Moment hierarchy for the mixed-spin (2, 1) Heisenberg model on a modulated kagome lattice, J = (0.5, −1)

Spins 2 (A sites) and 1 (B sites) sit on an infinite kagome lattice with a periodic pattern of couplings. Its 2D cell has nine sites (A1 to A6, B1 to B3), and B2(0,1) is B2 shifted by (0,1) cells. Each cell's 18 bonds form two symmetry classes:
class 1, J₁ = 0.5: A1–A2, A1–A3, A2–A5, A3–A4, A4–A6, A5–A6 (making hexagons)
class 2, J₂ = −1: A1–B1, A1–B3, A2–B1, A2–B2, A3–B2(0,1), A3–B3, A4–B1(1,0), A4–B2(0,1), A5–B2, A5–B3(1,−1), A6–B1(1,0), A6–B3(1,−1) (making a connected net)
H = Σ J Sᵢ·Sⱼ counts each bond once, with ħ = 1. Bound the ground-state energy per site, e.

Bounds and proved ranges are rounded outwards (lower ends down, upper ends up), and a tiny safety margin can shift even round values. Gaps and percentages come from the printed numbers.

Let c₁, c₂ be the means of ⟨S·S⟩ over each class. Then e = (1/3)c₁ − (4/3)c₂. Squares give a first bound. Their four-spin terms cancel by S×S = iS, and an unbonded pair is given its extreme S·S.
Let S be A1's spin, and L₁ the sum over A2, A3 and L₂ the sum over B1, B3. For U = 5S + 1.6 L₁ − 2L₂ + iS×(−0.8 L₁ + L₂) and V = −10 + S·(−0.8 L₁ + L₂),
  0 ≤ U†·U + V² = 250 + 36.8 S·L₁ − 55S·L₂ + 6.4 L₁² − 16L₁·L₂ + 10L₂².
On average S·L₁ = 2c₁, S·L₂ = 2c₂, L₁² ≤ 20, L₁·L₂ ≥ −6 + 2c₂ and L₂² ≤ 6, so 73.6 c₁ − 142c₂ ≥ −534.
Let S be B1's spin, and L₂ the sum over A1, A2, A4(−1,0), A6(−1,0). For U = 5.7 S − L₂ + iS×L₂ and V = −5.7 + S·L₂,
  0 ≤ U†·U + V² = 97.47 − 37.2 S·L₂ + 3L₂².
On average S·L₂ = 4c₂ and L₂² ≤ 56 + 4c₁, so 12c₁ − 148.8 c₂ ≥ −265.47.
Multiplying by 0.003633 and 0.005493 and adding gives e ≥ −3.39825 + R, with the remainder R = 0.00003 c₁ − 0.00009 c₂ (rounded away from zero). Since c₁ ≥ −6 and c₂ ≤ 2, R ≥ −0.00036. So e ≥ −3.3987.

Any state bounds e from above. These repeat a unit along the given cell vectors, perhaps with commuting or disjoint gates on top, so that interval arithmetic can evaluate them on the infinite lattice.
optimized unit | repeated by | e ≤
nine unentangled spins | (1,0) (0,1) | −2 + 10⁻⁶
nine spins with 18 commuting gates exp(−iθSᶻSᶻ), one a bond, in local axes | (1,0) (0,1) | −2.1081
three 7-site, one 4-site and two 1-site clusters | (1,0) (1,−3) | −2.1342
three 7-site, one 4-site and two 1-site clusters joined by ten 2-site gates | (1,0) (1,−3) | −2.1514

The matrix ⟨P†Q⟩ over any list of operators is positive semidefinite in every state. A ground state averaged over symmetries keeps its energy, so entries can be equated under translations and 12 point operations, and many vanish or coincide by spin symmetries and time reversal. Optimizing over the remaining entries, or moments, is a semidefinite program, whose dual certificate is verified in interval arithmetic. Lists are centred on A1 and B1, with 1 included, and reach is the sum of an operator's sites' distances from the centre, in bonds. For example, with A1, A2, B1 as sites 0 to 2, the matrix's real part, summed over components, includes
P \ Q | S₀ | S₁ | S₂ | iS₀×S₁ | iS₀×S₂
S₀ | 6 | c₁ | c₂ | −c₁ | −c₂
S₁ | c₁ | 6 | c₂ | c₁ | 0
S₂ | c₂ | c₂ | 2 | 0 | c₂
iS₀×S₁ | −c₁ | c₁ | 0 | 36 − c₁ − ⟨(S₀·S₁)²⟩ | 6c₂ − Re⟨(S₀·S₁)(S₀·S₂)⟩
iS₀×S₂ | −c₂ | 0 | c₂ | 6c₂ − Re⟨(S₀·S₁)(S₀·S₂)⟩ | 12 − c₂ − ⟨(S₀·S₂)²⟩

rung | operators added (how many at each centre) | moments | e ≥ | relative gap to −2.1514 | uncertified c₁, c₂ | seconds
1 | Sᵢ to reach 1 (5+5) | 7 | −3.3334 | 55% | −2.00, 2.00 | <0.1
2 | Sᵢ to reach 4 (45+45) | 78 | −3.3334 | 55% | −2.00, 2.00 | <0.1
3 | Sᵢ·Sⱼ on bonds to reach 4 (18+18) | 132 | −3.3334 | 55% | −2.00, 2.00 | <0.1
4 | Sᵢ×Sⱼ on bonds to reach 6 (44+44) | 382 | −2.3690 | 10% | −3.83, 0.82 | 0.3
5 | rank-2 SᵢSⱼ on bonds to reach 4 (18+18) | 382 | −2.3690 | 10% | −3.83, 0.82 | 0.3
6 | products of spins two steps apart to reach 3 (60+60) | 1037 | −2.3446 | 9.0% | −3.53, 0.88 | 1
7 | three-spin products to reach 2 (24+24) | 1354 | −2.2855 | 6.2% | −3.37, 0.87 | 2
8 | Sᵢ·Sⱼ on bonds to reach 8 (76+76); Sᵢ×Sⱼ on bonds to reach 8 (76+76); rank-2 SᵢSⱼ on bonds to reach 8 (76+76); products of spins two steps apart to reach 4 (114+114); three-spin products to reach 5 (104+104) | 4376 | −2.2735 | 5.7% | −3.34, 0.87 | 32
Rank 2 is the symmetric traceless part of the tensor product, and pairs two steps apart get all three products. Three-spin products live on connected triples, as Sᵢ(Sⱼ·Sₖ) and Sᵢ·(Sⱼ×Sₖ).

Starting from rung 7's −2.2855, each group of operators is either dropped or extended by one shell, and the extensions' gains were used to choose rung 8:
operators | e ≥ if dropped | next reach (how many) | moments | e ≥ if extended
Sᵢ | −2.3300 | 5 (67+67) | 1630 | −2.2855
Sᵢ·Sⱼ on bonds | −2.3172 | 5 (34+34) | 1472 | −2.2849
Sᵢ×Sⱼ on bonds | −2.4067 | 7 (64+64) | 1654 | −2.2843
rank-2 SᵢSⱼ on bonds | −2.2855 | 5 (34+34) | 1472 | −2.2855
products of spins two steps apart | −2.3003 | 4 (114+114) | 1871 | −2.2828
three-spin products | −2.3446 | 3 (56+56) | 1724 | −2.2808
Dropping Sᵢ×Sⱼ on bonds costs most, 0.1212 or 90% of that rung's gap. Of the extensions that were run, that of three-spin products gains most, 0.0047 or 3.5% of that rung's gap.

Rung 8 raises the −3.3987 worked out above to −2.2735, with a separate certificate that isn't printed. So −2.2735 ≤ e ≤ −2.1514, which is 0.1514 to 0.2735 below the unentangled state's −2. Diagonalizing 9 sites with periods (1,0) (0,1) gives an uncertified −2.2206. Minimizing and maximizing a mean under rung 7 and e ≤ −2.1514 bounds it too.
symmetry-averaged mean | rung 8, uncertified | best trial state | proved range
c₁ | −3.337 | −2.997 | −4.465 to −1.348
c₂ | 0.871 | 0.864 | 0.497 to 1.277
S·S on A1–A4 (2 steps) | 1.333 | not run | ≥ −2.528
S·S on A1–A4(−1,0) (2 steps) | 0.598 | not run | ≥ −2.501
S·S on A1–A6 (3 steps) | −1.166 | not run | ≥ −5.256
S·S on A1–B2(−1,1) (3 steps) | 0.058 | not run | ≥ −2.647
S·S on A1–A1(1,0) (4 steps) | −0.182 | not run | not run

At other values of J₁, rung 7 and a state with commuting gates, its repeating unit and angles chosen afresh for each row, give these bounds, beside the rung's uncertified means:
J₁ | e ≥ | e ≤ | relative gap | c₁ | c₂ | S·S on A1–A4
−0.1 | −2.9334 | −2.9333 | 0.0034% | 4.00 | 2.00 | 4.00
0.1 | −2.4001 | −2.3999 | 0.0083% | 4.00 | 2.00 | 4.00
0.3 | −1.9847 | −1.9213 | 3.3% | −0.24 | 1.45 | 1.10
0.7 | −2.7898 | −2.5506 | 9.4% | −4.06 | 0.67 | 2.42
0.9 | −3.3507 | −3.0672 | 9.2% | −4.32 | 0.57 | 2.82
1.3 | −4.5398 | −4.1742 | 8.8% | −4.56 | 0.44 | 3.21